Electrons at fillings 1/5, 2/5 and 4/5 of a Landau level that is 75% n = 1 and 25% n = 0, between two metal gates

Spin-polarized electrons on the infinite plane are confined to a Landau level that is 75% n = 1 and 25% n = 0, with ν particles per flux quantum. Lengths are in magnetic lengths ℓ, and energies in e²/ℓ. Metal planes lie at distance 3 on both sides. The pair potential is v(r) = Σⱼ (−1)ʲ/√(r² + 36j²), summed over all integers j, with transform v̂(k) = 2π tanh(3k)/k. The level's form factor is F = 1 − (3/8)x, with x = k². We bound ε, the least interaction energy per particle less the uniform mean field, in this projected model.

Bounds are rounded outwards: lower ones and their terms down, and upper ones (the trial states' energies) up. Gaps and percentages come from the printed numbers.

The guiding centres Rⱼ have a structure factor s = ⟨|Σⱼ exp(ik·Rⱼ)|²⟩/N ≥ 0, averaged over angles and without the mean density's peak. Write x = k² and [f] = ∫s f exp(−x/2) dx. A particle has on average aₘ = 2ν − 2(−1)ᵐ + [Lₘ] ≥ 0 partners of relative angular momentum m, with Laguerre's Lₘ(x). The statistics make aₘ = 0 for even m. Pairs of holes can't be negative in number either, so aₘ ≥ 8 − 4/ν for odd m. With U = (1 − (3/8)x)² v̂/(4π), ε = ε₀ + [U]/2, where ε₀ = −½∫U exp(−x/2) dx = −0.314389, rounded down. Since s ≥ 0, any W ≤ U has [W] ≤ [U]. A certificate is a W whose moment the constraints bound from below. Interval arithmetic proves each inequality for all x > 0.

Those are the pair constraints. For three-fermion operators O, ⟨O†O + OO†⟩ ≥ 0 gives matrix conditions on the same unknowns. T2 is for a pair with odd m and a hole with angular momentum j about it, up to some m + j. Its diagonal is aₘ/4 + [ψ] ≥ 1, where ψ = 2(i!/(i + l)!) xˡ Lᵢ⁽ˡ⁾(x)² exp(−x/2), i = min(m, j) and l = |m − j|. T1 is for three particles, up to some total angular momentum, and starts with 3a₁ + a₃ ≥ 16 − 16/(3ν).

ν = 1/5.
W = 0.21L₀ + 0.101L₁ + 0.083L₂ + 0.017L₃ = 0.411 − 0.318x + 0.134x²/2 − 0.017x³/6 ≤ U

x | 0.5 | 1 | 1.8 | 4 | 7.6 | 10 | 15
U | 0.4536 | 0.1943 | 0.0393 | 0.0625 | 0.6207 | 1.196 | 2.762
W | 0.2684 | 0.1572 | 0.0392 | 0.0297 | 0.6204 | 1.098 | 1.154

So [W] = 0.35 − 0.822ν + 0.101a₁ + 0.017a₃, and ε ≥ −0.31439 + 0.09280 = −0.22159.

ν = 2/5.
W = 0.1374L₀ + 0.056L₁ + 0.0639L₂ + 0.0104L₃ = 0.2677 − 0.215x + 0.0951x²/2 − 0.0104x³/6 ≤ U

x | 0.5 | 1 | 2 | 2.8 | 4 | 7.2 | 10 | 15
U | 0.4536 | 0.1943 | 0.0221 | 0.0007 | 0.0625 | 0.5385 | 1.196 | 2.762
W | 0.1719 | 0.0985 | 0.0140 | 0.0004 | 0.0576 | 0.5377 | 1.139 | 1.891

So [W] ≥ 0.08337 + 0.0248a₁ + 0.0104(3a₁ + a₃ − 8/3), and ε ≥ −0.31439 + 0.04168 = −0.27271.

ν = 4/5. Use the first certificate again.

So [W] = 0.0464 + 0.101(a₁ − 3) + 0.017(a₃ − 3), and ε ≥ −0.314389 + 0.023200 = −0.291189.

Upper bounds come from Hartree–Fock states. Uniform occupation gives νε₀, and each density wave adds its direct energy less its exchange. Laughlin's 1/p state has aₘ = 0 for m < p, so its energy is at most the largest that the constraints then allow.

State | ν = 1/5 | ν = 2/5 | ν = 4/5
uniform occupation | −0.0628 | −0.1257 | −0.25151
stripes | −0.1614 (period 5) | −0.2188 (period 4.4) | −0.27615 (period 5)
triangular Wigner crystal | −0.1933 | −0.2328 | −0.28413 (of holes)
triangular crystal of 2-particle bubbles | −0.1137 | −0.2176 | −0.26423 (of holes)
Laughlin fluid | −0.1279 (1/5) | – | –
triangular crystal of 3-particle bubbles | – | −0.1882 | –
domains of Laughlin's 1/3 and 2/3 | – | −0.1240 | –

Optimized lower bounds follow, first from the pair constraints up to a given m, and last with one group of them left out.

Constraints | ν = 1/5 | ν = 2/5 | ν = 4/5 | Time
s ≥ 0 alone | −0.3144 | −0.3144 | −0.31439 | –
m ≤ 1 | −0.3135 | −0.3144 | −0.31415 | 0.03 s
m ≤ 3 | −0.2215 | −0.2809 | −0.29116 | 0.04 s
m ≤ 5 | −0.2110 | −0.2763 | −0.28853 | 0.05 s
m ≤ 7 | −0.2094 | −0.2763 | −0.28814 | 0.07 s
m ≤ 11 | −0.2094 | −0.2747 | −0.28814 | 0.1 s
m ≤ 15 | −0.2092 | −0.2746 | −0.28808 | 0.1 s
m ≤ 19 | −0.2090 | −0.2746 | −0.28803 | 0.1 s
pairs and T1 to 15 | −0.2090 | −0.2704 | −0.28803 | 0.3 s
pairs and T2 to 4 | −0.2090 | −0.2746 | −0.28803 | 0.2 s
pairs and T2 to 10 | −0.2085 | −0.2623 | −0.28792 | 0.5 s
pairs and T1 to 15 and T2 to 16 | −0.2071 | −0.2613 | −0.28756 | 1.4 s
m ≤ 19 without the statistics' zeros | −0.2092 | −0.2804 | −0.28808 | –
m ≤ 19 without aₘ ≥ 0 | −0.2655 | −0.2777 | −0.28803 | –
m ≤ 19 without hole pairs | – | – | −0.30216 | –

With gaps relative to the best trial state's gain over uniform occupation:
At ν = 1/5, −0.2071 ≤ ε ≤ −0.1933 (11%); T1 and T2 close 12% of the gap that pairs leave.
At ν = 2/5, −0.2613 ≤ ε ≤ −0.2328 (27%); T1 and T2 close 32% of the gap that pairs leave.
At ν = 4/5, −0.28756 ≤ ε ≤ −0.28413 (11%); T1 and T2 close 12% of the gap that pairs leave.

The first amplitudes at the relaxations' optima are uncertified, and 0 means under 0.0005.

m | 1 | 3 | 5 | 7
pseudopotential Vₘ | 0.272 | 0.124 | 0.0628 | 0.0380
ν = 1/5: aₘ with pair constraints | 0 | 0 | 0 | 0.83
with T1 and T2 | 0 | 0 | 0.32 | 1.20
in the best trial state | 0.01 | 0.17 | 0.71 | 1.38
ν = 2/5: aₘ with pair constraints | 0 | 2.04 | 4.33 | 0.11
with T1 and T2 | 0.12 | 2.62 | 2.15 | 1.17
in the best trial state | 0.58 | 2.01 | 2.12 | 1.28
ν = 4/5: aₘ with pair constraints | 3.00 | 3.00 | 3.00 | 3.21
with T1 and T2 | 3.00 | 3.00 | 3.08 | 3.30
in the best trial state | 3.00 | 3.04 | 3.18 | 3.35